Two-dimensional CO¹³⁺ at a bond length of 0.25, odd in x: a lower bound from the local energy, built term by term

An electron moves in the xz plane around two fixed nuclei on the z axis: A, of charge 8, at z = −0.125, and B, of charge 6, at z = 0.125. Its distances are a from A and b from B. E is the lowest level that is odd in x. In atomic units, without the constant Coulomb energy between A and B,
  H = −∇²/2 + V, with V = −8/a − 6/b.
A large variational calculation gives E ≈ −33.7978 (computed), and the continuum for this symmetry starts at 0. The task is to prove a lower bound without a basis set.

Use the elliptic coordinates λ = 4(a + b) and μ = 4(a − b), and let p = λ² − μ², so that λ ≥ 1, −1 ≤ μ ≤ 1 and V = 16μ/p − 112λ/p. The lowest state is unique and has no nodes beyond those that its symmetry forces, so it is χ times a function of λ and μ, where χ = x. As ∇²χ = 0, ∇²(χf) = χΔf, where Δf = ∇²f + 2∇χ·∇f/χ. Then
  |∇λ|² = 64(λ² − 1)/p, |∇μ|² = 64(1 − μ²)/p, ∇λ·∇μ = 0, Δλ = 192λ/p, Δμ = −192μ/p.

The local energy of φ = χ exp(−S) is
  W = Hφ/φ = V + ΔS/2 − |∇S|²/2.
For any state ψ of this form, integration by parts gives ⟨ψ|H − W|ψ⟩ = ∫|∇ψ − ψ∇φ/φ|²/2 ≥ 0, so E ≥ inf W (Barta's inequality). Here S must be finite inside the region. It may have cusps, but no kink across a line, which would add a delta function to W. W is concave in the coefficients of S, so optimizing them is a convex problem with one constraint for each configuration, and only a few constraints are active. Adding a multiple of f to S changes W at the rate Δf/2 − ∇S·∇f. It can raise the best bound by at most its coefficient times the sum of these rates, weighted by the active constraints' Lagrange multipliers. Limits are for ε → 0⁺. Where W diverges, the constraint is that its leading coefficient is not negative, and the rates are those of that coefficient. The rates use the printed coefficients. Multipliers and optimized values are only computed. The multipliers add up to 1, apart from those where W diverges, and negligible ones are left out. “Proved” means that W ≥ the bound, with its denominators cleared, was verified rigorously for all configurations by Bernstein subdivision. Proved bounds are rounded down, and the gaps and their percentages come from the bounds and E as printed.

Start with S = αλ + βμ, for which
  W = −32α²(λ² − 1)/p − 32β²(1 − μ²)/p + 16(6α − 7)λ/p + 16(1 − 6β)μ/p.
With β = 0.167 and α = 1.17, E ≥ −43.9 is proved, which leaves a gap of 10 to the computed E.
At the optimum, the active constraints are:
  (1) λ = 3, μ = 1 (on the axis, 0.25 from B): W = −32α² + 36α − 12β − 40, multiplier 1
  (2) λ = 1, μ = ε − 1 (at A): εW → 48α + 48β − 64, multiplier 0.53
  (3) λ = 1 + ε, μ = 1 (at B): εW → 48α − 48β − 48, multiplier 0.28
Constraint (1) lies on μ = 1, where
  W = −32α² + 16(1 − 6β)/(λ² − 1) + 16(6α − 7)λ/(λ² − 1).

Each new term comes from a scan of simple ones, with constants sized from the variational wave function. Every candidate in turn is added, with all the coefficients roughly optimized, and one is picked by how much of the gap it closes, with a penalty for a long Δf. The other candidates shown are sampled afterwards, favouring those that gain, but leaving out any that beat it or nearly tie. Pairs of the candidates shown are tried too, though some may be skipped. A pair is kept only if it looks clearly better than those tried that include the term picked and have no tiny coefficient. The search also tries dropping a term that it added earlier, or changing any constant in it. These tries are reported only when they are adopted.

Round 1. About 50 candidates are tried for a term γf, including these:
  f = μ², Δf = 128(1 − 4μ²)/p.
  f = ln(3 − μ²), Δf = (128(4μ² − 1)/(3 − μ²) + 256(μ⁴ − μ²)/(3 − μ²)²)/p.
  f = μ⁴, Δf = 768(μ² − 2μ⁴)/p.
  f = ln(4 − μ), Δf = (192μ/(4 − μ) − 64(1 − μ²)/(4 − μ)²)/p.
  f = ln(10 + λ − μ), Δf = (192(λ + μ)/(10 + λ − μ) + 64(μ² − λ²)/(10 + λ − μ)²)/p.
Two more from the sample are left out, because their weighted sums of rates are unreliable.
With all the coefficients optimized again:
  f | rates at (1), (2), (3) | weighted sum | best γ | bound
  μ² | −24, −96, −96 | −100 | −0.14 | −34.6
  ln(3 − μ²) | 12, 48, 48 | 51 | 0.39 | −34.9
  μ⁴ | −48, −190, −190 | −200 | −0.088 | −36.8
  ln(4 − μ) | 4, −9.6, 16 | 3.4 | 4.7 | −34.8
  ln(10 + λ − μ) | −2.46, 0, 9.6 | 0.23 | no gain (meaning under about 1% of what is left to gain)
Keep μ², so that S = αλ + βμ + γμ².
With γ = −0.137, β = 0.187 and α = 0.97, E ≥ −34.61 is proved, which leaves a gap of 0.81.
At the optimum, the active constraints are:
  (1) λ = 2.04, μ = −0.38 (0.21 from A): multiplier 0.86
  (2) λ = 2.04, μ = 1 (on the axis, 0.13 from B): multiplier 0.14

Round 2. About 45 candidates are tried for a term δf, including these:
  f = ln(λ² + μ²), Δf = 256(1 + λ² + μ²)/(λ² + μ²)².
  f = 1/λ², Δf = −384/(λ⁴p).
  f = ln(1 + λ), Δf = (192λ/(1 + λ) − 64(λ² − 1)/(1 + λ)²)/p.
  f = ln(2 + λ + μ), Δf = (192(λ − μ)/(2 + λ + μ) + 64(μ² − λ²)/(2 + λ + μ)²)/p.
  f = 1/λ, Δf = −64(2/λ³ + 1/λ)/p.
With all the coefficients optimized again:
  f | rates at (1), (2) | weighted sum | best δ | bound
  ln(λ² + μ²) | −9.0, −19 | −10 | −0.032 | −34.28
  1/λ² | 8.8, 11 | 9.1 | 0.027 | −34.37
  ln(1 + λ) | −2.8, −3.5 | −2.9 | −0.22 | −33.99
  ln(2 + λ + μ) | −1.0, −7.3 | −1.9 | −0.22 | −34.26
  1/λ | 6.0, 7.6 | 6.2 | 0.060 | −34.25
Keep ln(1 + λ), so that S = αλ + βμ + γμ² + δ ln(1 + λ).
With δ = −0.216, γ = −0.135, β = 0.187 and α = 1.0307, E ≥ −33.995 is proved, which leaves a gap of 0.20.
At the optimum, the active constraints are:
  (1) λ = 1.87, μ = −0.37 (0.19 from A): multiplier 0.76
  (2) λ = 1.86, μ = 1 (on the axis, 0.11 from B): multiplier 0.12
  (3) λ = 1/ε + 1, μ = 0 (far away, in the midplane): W → −32α², multiplier 0.12
Constraint (3) lies on λ = 1/ε + 1, where
  W → −32α².

Round 3. About 40 candidates are tried for a term ηf, including these:
  f = λ², Δf = 128(4λ² − 1)/p. It makes ε²W → −128η² at λ = 1/ε + 1, μ = 0, so η = 0.
  f = μ⁶, Δf = 384(5μ⁴ − 8μ⁶)/p.
  f = 1/(4 + μ), Δf = (192μ/(4 + μ)² + 128(1 − μ²)/(4 + μ)³)/p.
  f = λ/(1 + λ), Δf = 64(2 + λ)/((1 + λ)²(λ² − μ²)).
  f = λμ², Δf = 64λ(2 − 5μ²)/p.
  f = 1/λ².
  f = μ/(10 + λ), Δf = (−192μ/(10 + λ) − 192λμ/(10 + λ)² + 128μ(λ² − 1)/(10 + λ)³)/p.
With all the coefficients optimized again:
  f | rates at (1), (2), (3) | weighted sum | best η | bound
  μ⁶ | 4.4, −230, 0 | −24 | −0.0011 | −33.980
  1/(4 + μ) | −0.10, 1.6, 0 | 0.12 | 1.7 | −33.857
  λ/(1 + λ) | −1.0, −1.3, 0 | −0.92 | −0.049 | −33.945
  λμ² | 23.7, −134, 0 | 1.9 | no gain
  1/λ² | 9.2, 12, 0 | 8.4 | 0.0026 | −33.970
  μ/(10 + λ) | 0.50, −3.3, 0 | −0.016 | no gain
Keep 1/(4 + μ), so that S = αλ + βμ + γμ² + δ ln(1 + λ) + η/(4 + μ).
With η = 1.7, δ = −0.22, γ = −0.1586, β = 0.2913 and α = 1.0286, E ≥ −33.859 is proved, which leaves a gap of 0.061.
At the optimum, the active constraints are:
  (1) λ = 1.87, μ = −0.4 (0.18 from A): multiplier 0.51
  (2) λ = 1.87, μ = 0.55 (0.17 from B): multiplier 0.32
  (3) λ = 1/ε + 1, μ = 0 (far away, in the midplane): W → −32α², multiplier 0.12
  (4) λ = 1.9, μ = −1 (on the axis, 0.11 from A): multiplier 0.05
Constraint (4) lies on μ = −1, where
  W = 96δλ/((1 + λ)(λ² − 1)) − 32δ/(1 + λ)² + 16(18β − 36γ − 2η − 3)/(3(λ² − 1)) + 16(6α − 7)λ/(λ² − 1) − 32(α + δ/(1 + λ))².

Round 4. About 40 candidates are tried for a term ζf, including these:
  f = λ/(1 + λ).
  f = ln(λ), Δf = 64(1/λ² + 2)/p.
  f = 1/λ².
  f = μ²/(1 + λ), Δf = (128(1 − 4μ²)/(1 + λ) − 192λμ²/(1 + λ)² + 128μ²(λ² − 1)/(1 + λ)³)/p.
  f = ln(10 + λ − μ).
With all the coefficients optimized again:
  f | rates at (1), (2), (3), (4) | weighted sum | best ζ | bound
  λ/(1 + λ) | −1.0, −1.1, 0, −1.6 | −0.94 | −0.050 | −33.811
  ln(λ) | −2.5, −2.6, 0, −4.2 | −2.3 | −0.017 | −33.821
  1/λ² | 9.2, 9.6, 0, 12 | 8.4 | 0.0027 | −33.836
  μ²/(1 + λ) | 3.9, −1.3, 0, −24 | 0.37 | 0.0046 | −33.857
  ln(10 + λ − μ) | −0.10, 2.0, 0, −2.4 | 0.47 | 0.098 | −33.832
Keep λ/(1 + λ), so that S = αλ + βμ + γμ² + δ ln(1 + λ) + η/(4 + μ) + ζλ/(1 + λ).
With ζ = −0.05, η = 1.66, δ = −0.2026, γ = −0.1575, β = 0.28876 and α = 1.02791, E ≥ −33.8113 is proved, which leaves a gap of 0.014.

In all, S = 1.02791λ + 0.28876μ − 0.1575μ² − 0.2026 ln(1 + λ) + 1.66/(4 + μ) − 0.05λ/(1 + λ)
gives E ≥ −33.8113. The gap is 0.13% of the first one, and 0.040% of the binding energy. Optimized, all the terms give −33.8109, and leaving out one that was added earlier would give:
  without μ²: −34.93
  without ln(1 + λ): −33.928
  without 1/(4 + μ): −33.945